Delsarte–Yudin bounds for 23 particles on the sphere S⁷ with the soft-core repulsion 1/(1 + (r/1.2)⁶)

N = 23 classical particles lie on the unit sphere in ℝ⁸, and r is the chord between two. The energy E sums 1/(1 + (r/1.2)⁶) over all 253 pairs, and E₀ is its minimum. Particles may coincide.

Bounds are rounded outwards (lower ones down, upper ones up). Gaps and the slack on the trial come from the printed bounds, and shares of the slack are rounded so that they add up.

Write 1/(1 + (r/1.2)⁶) as f(t), with t = x·y = 1 − r²/2. The zonal polynomials of S⁷ are P₁ = t, P₂ = (8t² − 1)/7, P₃ = (10t³ − 3t)/7, P₄ = (40t⁴ − 20t² + 1)/21, P₅ = (56t⁵ − 40t³ + 5t)/21, … By the addition theorem, each structure factor S_k = 1 + (2/23) Σ_pairs P_k(t) is a sum of squares. For h = Σ c_k P_k,
E = 264.5 c₀ − 11.5 h(1) + Σ_pairs (f − h) + 11.5 Σ_(k≥1) c_k S_k,
so E₀ ≥ 264.5 c₀ − 11.5 h(1) if h ≤ f and c₁, c₂, … ≥ 0. Numerically f = 0.344 + 0.627 P₁ + 0.411 P₂ − 0.0569 P₃ − 0.290 P₄ − 0.184 P₅ + 0.0172 P₆ + … The negative P₃ term rules out h = f.

Linear programs find h, and interval arithmetic proves h ≤ f. The dual optimum (uncertified) gives a particle w partners at each contact point t, and its first negative S_k shows the least degree worth trying next.
degree | t (w) with w ≥ 0.01 | f(t) | lower bound | next S_k ≤ −0.002 (k ≤ 14) | seconds
1 | −0.045 (22) | 0.246 | 62.29 | S₂ = −2.1 | 0.06
2 | −0.125 (20.4), 1 (1.6) | 0.208, 1 | 66.720 | – | 0.07

The best of 300 descents puts the particles on 9 sites, to within r = 0.02: 5 sites holding 3 and 4 sites holding 2. Pairs of sites lie at t = −0.163 (×10), −0.117 (×20), −0.071 (×6). Its S_k start 0.0076, 0.16, 3.7, 3.3, 2.1, 2.5. Its verified energy gives 66.720 ≤ E₀ ≤ 67.201. Random positions average 86.95, so the correlation energy (the amount that the upper bound saves) is 19.75. Relative to the correlation energy, the gap is 25% at degree 1 and 2.4% at 2.

A short certificate is exactly
h = 0.2956 + 0.498 P₁ + 0.206 P₂,
with h ≤ f proved on 11 subintervals. It has h(1) = 0.9996 against f(1) = 1, so E₀ ≥ 66.690. Its slack on the trial is 0.511. From unrounded values, the S_k supply 82.0% of that, including S₁ (8.6%) and S₂ (73.4%). The table shares out the rest, assigning the trial's pairs to the nearest local minimum of f − h.
t | P₁, P₂ | f | h | pairs | share of slack
−1 | −1, 1 | 0.0446 | 0.0036 | 0 | 0%
−0.124 | −0.124, −0.125 | 0.2081 | 0.2080 | 234 | 16.5%
1 | 1, 1 | 1.0000 | 0.9996 | 19 | 1.5%

The same h gives E₀ ≥ 0.1478N² − 0.4998N for every N.
N | lower | trial's sites × occupancy | upper
21 | 54.684 | 3×3 + 6×2 | 55.162
22 | 60.539 | 4×3 + 5×2 | 61.058
23 | 66.690 | 5×3 + 4×2 | 67.201
24 | 73.137 | 6×3 + 3×2 | 73.593
25 | 79.880 | 7×3 + 2×2 | 80.238

Must particles come close? If all pairs have r ≥ r₀, h ≤ f is only needed there, and degree 14 gives E ≥ 66.808 for r₀ = 0.1, E ≥ 67.078 for r₀ = 0.2 and E ≥ 67.554 for r₀ = 0.3. The last exceeds the upper bound, so every ground state has a pair with r < 0.3.